Ground state of a quantum graph with one independent loop and eight Dirichlet ends

The wires are AB, AD, BC, BE, CF, DE, FG, FH, FI, GJ, HK, AO, CO, DO, EO, GO, HO, IO, IO of length 1. On each, the Hamiltonian is −d²/dx². At an end marked O, ψ = 0. At the vertices A to K, ψ is continuous and its outgoing slopes add up to zero. Bound the lowest level λ₁.

Bounds are rounded outwards (lower ones down, upper ones up), and the tabulated energies are rounded up. Gaps come from the printed bounds.

The total length is 19, and cutting GJ or HK would isolate a part from O, so rearrangement onto an interval with one free end gives λ₁ ≥ π²/1444 ≥ 0.00683.

The torsion function w solves −w″ = 1. Its vertex values, named after the vertices, obey Σ(own − neighbour's)/ℓ = Σℓ/2, summed over a vertex's wires, of lengths ℓ:

6A − 2B − 2D = 3
−2A + 6B − 2C − 2E = 3
−2B + 6C − 2F = 3
−2A + 6D − 2E = 3
−2B − 2D + 6E = 3
−C + 4F − G − H − I = 2
−2F + 6G − 2J = 3
−2F + 6H − 2K = 3
−2F + 6I = 3
−2G + 2J = 1
−2H + 2K = 1

So (A, B, C, D, E, F, G, H, I, J, K) = (1002, 1302, 1125, 927, 1002, 1296, 1166, 1166, 691, 1425, 1425)/518.

wire | ℓ | w, with x from the first end | maximum | ∫w | ∫w²
AB | 1 | 501/259 + 559x/518 − x²/2 | 93/37 at B | 2.307 | 5.353
AD | 1 | 501/259 + 92x/259 − x²/2 | 1.997 at x = 92/259 | 1.945 | 3.787
BC | 1 | 93/37 + 41x/259 − x²/2 | 2.526 at x = 41/259 | 2.426 | 5.897
BE | 1 | 93/37 − 41x/518 − x²/2 | 93/37 at B | 2.307 | 5.353
CF | 1 | 1125/518 + 215x/259 − x²/2 | 2.516 at x = 215/259 | 2.420 | 5.868
DE | 1 | 927/518 + 167x/259 − x²/2 | 1.997 at x = 167/259 | 1.945 | 3.787
FG | 1 | 648/259 + 129x/518 − x²/2 | 2.533 at x = 129/518 | 2.460 | 6.057
FH | 1 | 648/259 + 129x/518 − x²/2 | 2.533 at x = 129/518 | 2.460 | 6.057
FI | 1 | 648/259 − 173x/259 − x²/2 | 2.502 at F | 2.001 | 4.120
GJ | 1 | 583/259 + x − x²/2 | 2.751 at J | 2.584 | 6.701
HK | 1 | 583/259 + x − x²/2 | 2.751 at K | 2.584 | 6.701
AO | 1 | 501/259 − 743x/518 − x²/2 | 1.934 at A | 1.051 | 1.417
CO | 1 | 1125/518 − 433x/259 − x²/2 | 2.172 at C | 1.169 | 1.762
DO | 1 | 927/518 − 334x/259 − x²/2 | 1.790 at D | 0.978 | 1.225
EO | 1 | 501/259 − 743x/518 − x²/2 | 1.934 at E | 1.051 | 1.417
GO | 1 | 583/259 − 907x/518 − x²/2 | 2.251 at G | 1.209 | 1.885
HO | 1 | 583/259 − 907x/518 − x²/2 | 2.251 at H | 1.209 | 1.885
IO | 1 | 691/518 − 216x/259 − x²/2 | 1.334 at I | 0.750 | 0.713
IO | 1 | 691/518 − 216x/259 − x²/2 | 1.334 at I | 0.750 | 0.713

For a positive function, the least value of −w″/w is a lower bound (Barta), so λ₁ ≥ 1/max w ≥ 0.3635. As a trial state, w gives λ₁ ≤ ∫w/∫w² ≈ 33.61/70.70, at most 0.4754.

Grounding one more vertex (ψ = 0 there) gives a lowest level of at most λ₂. The new torsion function peaks at 2.682 for A, 18/7 for B, 75/32 for C, 111/41 for D, 2.682 for E, 2.070 for F, 2.364 for G, 2.364 for H, 2.495 for I, 2.563 for J and 2.563 for K. With F grounded it has A = 33/19, B = 39/19, C = 45/38, D = 63/38, E = 33/19, G = 1, H = 1, I = 1/2, J = 3/2, K = 3/2 and peaks on AB and on BE, so Barta gives λ₂ ≥ 0.483.

With more digits, the energy of w is 33.6075/70.6962 ≈ 0.47538, and its variance is 19/70.6962 − 0.47538² ≈ 0.04277. Temple's bound is 0.47538 − 0.04277/(0.483 − 0.47538), which leaves nothing. Each further step solves −v″ = w and replaces w by v. The table gives its energy and variance, and Temple's bound both with λ₂ ≥ 0.483 and with λ₂ ≥ 0.645, which an exact count of levels proves.

step | upper | variance | lower, with 0.483 | with 0.645 | smaller gap/upper | time so far
1 | 0.4754 | 0.04277 | no bound | 0.2232 | 53% | <1 ms
2 | 0.466182 | 0.000892 | 0.4131 | 0.4611 | 1.1% | 3 ms
3 | 0.4647 | 0.0002765 | 0.4495 | 0.4631 | 0.34% | 5 ms
4 | 0.463944 | 0.000136 | 0.45680 | 0.46319 | 0.16% | 8 ms

With the bound on λ₂ at 1.39 times the last energy, this converges slowly. On a wire of length ℓ, a solution of energy k² is fixed by its end values, which allows an exact count. The number of levels below k² is Σ⌊kℓ/π⌋ plus the number of negative Gaussian pivots of the vertex matrix with diagonal Σ cot kℓ and off-diagonals −1/sin kℓ.

Here every kℓ is below π, so only the pivots count.

k | pivots, A to K | count
0.6805 | 3.71, 3.02, 2.87, 2.83, 1.14, 3.72, 3.03, 2.88, 2.64, 0.277, 0.0011 | 0
0.6806 | 3.71, 3.02, 2.87, 2.83, 1.14, 3.72, 3.03, 2.87, 2.64, 0.277, −0.00017 | 1

The count alone gives 0.46308 ≤ λ₁ ≤ 0.46322. The iteration's best lower bound is sharper, so in all 0.46319 ≤ λ₁ ≤ 0.46322.